Consistent marginals for the spin-1 XX two-leg ladder with single-ion anisotropy

Each cell n ∈ ℤ has spins aₙ and bₙ of length 1 (ħ = 1), and

H = Σₙ [aˣₙaˣₙ₊₁ + aʸₙaʸₙ₊₁ + bˣₙbˣₙ₊₁ + bʸₙbʸₙ₊₁ + 1.5 (aˣₙbˣₙ + aʸₙbʸₙ) − 0.25 [(aᶻₙ)² + (bᶻₙ)²]].

Bound the ground-state energy per cell, e, by requiring a cluster's density matrix to look translation invariant.

Gaps and percentages come from the printed, rounded numbers, unless stated otherwise.

On the consecutive sites a₁, b₁, a₂, b₂, a₃ (written a₁…a₃), sharing each term equally among its copies gives

K = (1/2) (aˣ₁aˣ₂ + aʸ₁aʸ₂ + aˣ₂aˣ₃ + aʸ₂aʸ₃) + bˣ₁bˣ₂ + bʸ₁bʸ₂ + (3/4) (aˣ₁bˣ₁ + aʸ₁bʸ₁ + aˣ₂bˣ₂ + aʸ₂bʸ₂) − (1/12) [(aᶻ₁)² + (aᶻ₂)² + (aᶻ₃)²] − (1/8) [(bᶻ₁)² + (bᶻ₂)²],

whose translates add up to H. The lowest sectors of K begin at −4.2397 for total Sᶻ = 0 (51 states), −4.140 for ±1 (45) and −3.762 for ±2 (30). So e ≥ −4.2397 (bounds are verified and rounded outwards). Averaged over translations, the true state has the same reduced density matrix (marginal) on a₁b₁a₂ and a₂b₂a₃, and minimizing ⟨K⟩ under that condition raises the bound to −4.1907. To see what matters, each row below requires one more operator to have the same mean on all its copies in the cluster. Each was picked for its gain and simplicity, from up to 13 tried at that step.

operator | copies' means in the previous optimal density matrix | e ≥ | part of the full gain so far | lost if only this row is dropped (from unrounded values)
aˣₙbˣₙ + aʸₙbʸₙ | −1.157, −1.097 | −4.2282 | 23% | 0.8%
aˣₙbˣₙ(aᶻₙ₊₁)² + aʸₙbʸₙ(aᶻₙ₊₁)² | −0.56, −0.47 | −4.2226 | 35% | 22%
aˣₙaˣₙ₊₁ + aʸₙaʸₙ₊₁ | −1.093, −1.148 | −4.2164 | 48% | 28%
bᶻₙaᶻₙ₊₁ | −0.024, −0.080 | −4.2108 | 59% | 40%
bˣₙaˣₙ₊₁ + bʸₙaʸₙ₊₁ | 1.032, 0.997 | −4.2014 | 78% | 29%
(bᶻₙ)² | 0.529, 0.485 | −4.1966 | 88% | 11%
aᶻₙbᶻₙ | −0.123, −0.131 | −4.1958 | 90% | 2%

The multipliers of these conditions add terms that cancel between translates. Rounded, they give the certificate

K′ = 0.7 (aˣ₁aˣ₂ + aʸ₁aʸ₂) + 0.3 (aˣ₂aˣ₃ + aʸ₂aʸ₃) + bˣ₁bˣ₂ + bʸ₁bʸ₂ + 0.6 (aˣ₁bˣ₁ + aʸ₁bʸ₁) + 0.9 (aˣ₂bˣ₂ + aʸ₂bʸ₂) − 0.1 (aᶻ₁)² − 0.05 (aᶻ₂)² − 0.1 (aᶻ₃)² + 0.1 (bᶻ₁)² − 0.35 (bᶻ₂)² − 0.2 [aˣ₁bˣ₁(aᶻ₂)² + aʸ₁bʸ₁(aᶻ₂)²] + 0.2 [aˣ₂bˣ₂(aᶻ₃)² + aʸ₂bʸ₂(aᶻ₃)²] + 1.1 bᶻ₁aᶻ₂ − 1.1 bᶻ₂aᶻ₃ + 0.8 (bˣ₁aˣ₂ + bʸ₁aʸ₂) − 0.8 (bˣ₂aˣ₃ + bʸ₂aʸ₃) + 0.2 aᶻ₁bᶻ₁ − 0.2 aᶻ₂bᶻ₂.

The lowest sectors of K′ begin at −4.19684 for total Sᶻ = 0, −4.195 for ±1 and −4.034 for ±2. So e ≥ −4.1969. The last row's −4.1958 uses the multipliers before rounding, and the full −4.1907 uses all the conditions, in separate certificates.

Matrix-product states of bond dimension χ give e ≤ −3.952 (χ = 2), −4.006 (χ = 4), −4.014 (χ = 8), −4.015 (χ = 16) and −4.016 (χ = 32). The best product state found has −3.754, so the correlation energy is about 0.262. The table's three lower bounds impose no condition, equal means for the terms of H, and equal marginals. The gap from the third to −4.016 is given relative to the correlation energy.

best cluster tried of each length | states | no condition | terms of H | marginals | gap | time
a₁…b₂ | 81 | −4.358 | −4.358 | −4.358 | 131% | 0.4 s
a₁…a₃ | 243 | −4.2397 | −4.217 | −4.1907 | 67% | 0.2 s
a₁…b₃ | 729 | −4.179 | −4.142 | −4.138 | 47% | 0.8 s

Hence −4.138 ≤ e ≤ −4.016. The lower bound comes from the marginals on a₁…b₃, by a separate certificate that is not printed. On a₁…b₃, operators outside H close 3% of the gap left at −4.142.

uncertified mean (a selection) | optimum on 5 spins | on 6 | trial state
aˣₙaˣₙ₊₁ + aʸₙaʸₙ₊₁ | −1.123 | −1.089 | −1.037
bˣₙbˣₙ₊₁ + bʸₙbʸₙ₊₁ | −1.175 | −1.089 | −1.037
aˣₙbˣₙ + aʸₙbʸₙ | −1.097 | −1.141 | −1.127
(aᶻₙ)² | 0.488 | 0.497 | 0.504
(bᶻₙ)² | 0.500 | 0.497 | 0.504
aˣₙbˣₙ(aᶻₙ₊₁)² + aʸₙbʸₙ(aᶻₙ₊₁)² | −0.525 | −0.559 | −0.563
bᶻₙaᶻₙ₊₁ | −0.061 | −0.039 | −0.021
bˣₙaˣₙ₊₁ + bʸₙaʸₙ₊₁ | 1.043 | 1.025 | 0.987

The optimum has entropy 0.47 bits on a₁…a₃ but 2.00 on a₁b₁a₂, a drop that no translation-invariant state can have. On a₁…b₃ the drop is 1.8 bits.

With coefficient g on O = (aᶻₙ)² + (bᶻₙ)², equal marginals within a₁…b₃ and freshly optimized trial states with χ ≤ 16 give:

g | e ≥ | e ≤ | product state | gap | ⟨O⟩ at the optimum | in the trial state
−0.125 | −4.015 | −3.890 | −3.626 | 47% | 0.977 | 0.991
−0.25 | −4.138 | −4.015 | −3.754 | 47% | 0.995 | 1.009
−0.375 | −4.264 | −4.143 | −3.885 | 47% | 1.013 | 1.027
−0.5 | −4.391 | −4.272 | −4.018 | 47% | 1.031 | 1.045
−0.75 | −4.654 | −4.538 | −4.290 | 47% | 1.067 | 1.081